Gap of an XYZ ferromagnet at its factorizing field on the kagome lattice

Spins ½ sit on the kagome lattice (each site has 4 neighbours). H sums a term h over the bonds: P + 3Q, where P projects on 3|↑↑⟩ − 4|↓↓⟩ and Q on the singlet. Bound the least nonzero level Δ in the limit of large tori.

All bounds are rounded outwards (lower ones down, upper ones up). The percentage width comes from the printed bounds.

In Pauli matrices, h = 1 − (99/100)XX′ − (51/100)YY′ − (1/2)ZZ′ − (7/100)(Z + Z′). The two uniform products of |↑⟩ ± (√3/2)|↓⟩ have zero energy, and overlap by 1/7 per site.

Upper bounds. Call one ground state's spin 0 and the orthogonal spin 1. Then h gives 01 the energy 99/50 and 11 the energy 1/25, with amplitude −51/50 for 01 ↔ 10 and −2√3/25 for 01 ↔ 11. Waves of a few flips become orthogonal to both ground states on large tori. One flip spread evenly over all sites costs 4 × 24/25 = 96/25. The normalized uniform waves of one flip and two on bonds have the matrix [[96/25,−4√6/25], [−4√6/25,247/25]], whose lowest level gives Δ ≤ 3.815. Bloch waves of all configurations within 1, 2, 3 moves of one flip (9, 35, 152 per cell, 0.1 s) give 3.815, 3.811, 3.810, and 99.3% of the best one's weight is on single flips. Allowing up to 5 moves gains nothing in the first 4 digits.

Lower bounds come from H² ≥ γH. In H², products of disjoint bonds are ≥ 0, and adjacent ones obey {h,h′} ≥ −c(h + h′), with c set by the worse parity sector of three spins:
on ↓↑↑, ↑↓↑, ↑↑↓, ↓↓↓: h + h′ = [[93,−75,0,−24], [−75,150,−75,0], [0,−75,93,−24], [−24,0,−24,64]]/50, {h,h′} = [[2700,−6975,6201,−2568], [−6975,11250,−6975,3600], [6201,−6975,2700,−2568], [−2568,3600,−2568,2048]]/2500, c = 0.7529 ≤ 0.753
Also h ≤ h² ≤ 3h. So each bond is left with γ = 1 − 6 × 0.753 ≈ −3.5, which proves nothing.

Knabe's argument squares the star of bonds at each site, which counts each adjacent pair once and each h² twice. The star of 4 has gap ≥ 1.304 (a root of 2500x⁴ − 49300x³ + 311553x² − 675954x + 453816). Then each bond is left with γ = 1.304 + 1.304 − 3 ≈ −0.39, which proves nothing.
The triangles of bonds have gap 43/25. Square each instead, correct the count of h², and pay c for the adjacent pairs left over. Then each bond is left with γ = 1 × 1.72 − 4 × 0.753 ≈ −1.3, which proves nothing.

A semidefinite program instead splits H² − γH, sharing out its nearby products and each P and Q among clusters so that every cluster's operator is ≥ 0:
clusters added | shapes so far | unknown weights | Δ ≥ | seconds
three connected sites | 2 | 4 | 1.44 | 0.02
a site with its neighbours and all their mutual bonds | 3 | 13 | 2.51 | 0.04
loops of 3 and 6 sites | 4 | 18 | 2.62 | 0.1
all connected sets of 4 | 7 | 40 | 2.96 | 0.1
all connected sets of 5 | 15 | 137 | 3.58 | 0.3
two loops with a common bond, up to 7 sites | 16 | 163 | 3.760 | 0.7
Without the products of disjoint bonds, the last row would give 2.12.

So 3.760 ≤ Δ ≤ 3.810, a width of 1.3% of the upper bound.